Closed-walk bounds for the Γ-matrix Kitaev model on a five-coordinated tetragonal net, K = (1, 1, 3)

Spins 3/2, each with five anticommuting Hermitian matrices Γ that square to 1, sit on an infinite five-coordinated tetragonal net. Its 3D cell has eight sites (A1 to A8), and A2(0,0,−1) is A2 shifted by (0,0,−1) cells. Each cell's 20 bonds form three symmetry classes:
class 1, K₁ = 1: A1–A6, A2–A8, A3–A4, A5–A7 (making dimers)
class 2, K₂ = 1: A1–A2, A1–A2(0,0,−1), A3–A5, A3–A5(0,0,1), A4–A7, A4–A7(0,0,1), A6–A8, A6–A8(0,0,−1) (making chains)
class 3, K₃ = 3: A1–A5(−1,0,1), A1–A7(−1,1,0), A2–A3, A2–A4(−1,0,1), A3–A8(0,−1,−1), A4–A8(1,−1,0), A5–A6, A6–A7(0,1,1) (making chains)
A site uses a different Γ for each of its bonds in H = Σ K ΓᵢΓⱼ. Bound the ground-state energy per site, e, without assuming a flux sector.

Bounds are rounded outwards (lower ones down, upper ones up). Gaps come from the printed bounds.

Kitaev's mapping turns H into free Majorana fermions with conserved bond signs uᵢⱼ = −uⱼᵢ = ±1. For the best signs, e = −⟨|ε|⟩/2, averaged over the eigenvalues ε of Mᵢⱼ = iKuᵢⱼ. Row sums show |ε| ≤ 9. The moments μₙ = ⟨εⁿ⟩ count closed walks, and odd loops cancel against their reverses. Let w₁, w₂, w₃ be the mean product of iu around these loops, from −1 (π flux) to 1:
w₁: A1–A2–A8–A6, four squares a cell
w₂: A1–A2–A3–A5–A3(0,0,−1)–A2(0,0,−1), eight hexagons a cell
w₃: A1–A2–A8–A6–A8(0,0,−1)–A2(0,0,−1), four hexagons a cell
With ΣK² = 21 at A1,
  μ₂ = 21
  μ₄ = 717 + 4w₁
  μ₆ = 28437 + 480w₁ + 108w₂ + 6w₃
  μ₈ = 1219489 + 40192w₁ + 14976w₂ + 968w₃ + 13184v
where −1 ≤ v ≤ 1 averages the 128 further loops a cell that 8 steps can trace.

Cauchy–Schwarz gives e ≥ −√μ₂/2 ≥ −2.2913. An even polynomial that touches t = |ε| from above at 3 and 6 uses more:
  32076 + 6075t² − 108t⁴ + t⁶ − 26244t = (t − 3)²(t − 6)²(99 + 18t + t²) ≥ 0.
Averaging gives 26244⟨|ε|⟩ ≤ 110652 + 48w₁ + 108w₂ + 6w₃, which is at most 110814, at w₁ = 1, w₂ = 1 and w₃ = 1. So e ≥ −18469/8748 > −2.1113.

For a trial sector, take u = 1 along each bond as listed, but −1 on A2–A8, A5–A7 and A4–A8(1,−1,0), repeated in every cell. Then w₁ = −1, w₂ = 1 and w₃ = 1, and this sector has μ₄ = 713 and μ₆ = 28071. Hölder's inequality gives e ≤ −√(μ₂³/μ₄)/2 ≤ −1.8019, and polynomials under |ε| of degree 8 and 32 give −1.9522 and −2.0465. An uncertified band sum is −2.0523.

Any even polynomial above |ε| on [0, 9] bounds e from below once every loop is given its worst flux. A linear program picks one of each degree, and Sturm's theorem checks it. The last two columns describe the uncertified optimum, and like the gap they use the loop relations.
degree | loop types | e ≥ | with loop relations | relative gap to −2.0465 | touches at t | w₁, w₂, w₃
2 | 0 | −2.2913 | −2.2913 | 12% | 4.6 | –
4 | 1 | −2.2026 | −2.2026 | 7.6% | 4.1, 9.0 | −1
6 | 3 | −2.1049 | −2.1049 | 2.9% | 2.8, 6.5 | 1, 1, 1
8 | 21 | −2.0944 | −2.0922 | 2.2% | 2.5, 6.2, 9.0 | 0, 1, −1
10 | 144 | −2.0801 | −2.0739 | 1.3% | 2.1, 5.3, 7.1 | −0.01, 0.50, 0.34
The 1676 loop relations at degree 10 are among the linear inequalities that follow when two loops' signs fix that of a third.

The best lower bound is the table's entry for degree 10 with loop relations, from a separate polynomial that isn't printed. So −2.0739 ≤ e ≤ −2.0465. The 0.0274 between the bounds is too wide for this energy argument to fix the sign of w₁, w₂ or w₃.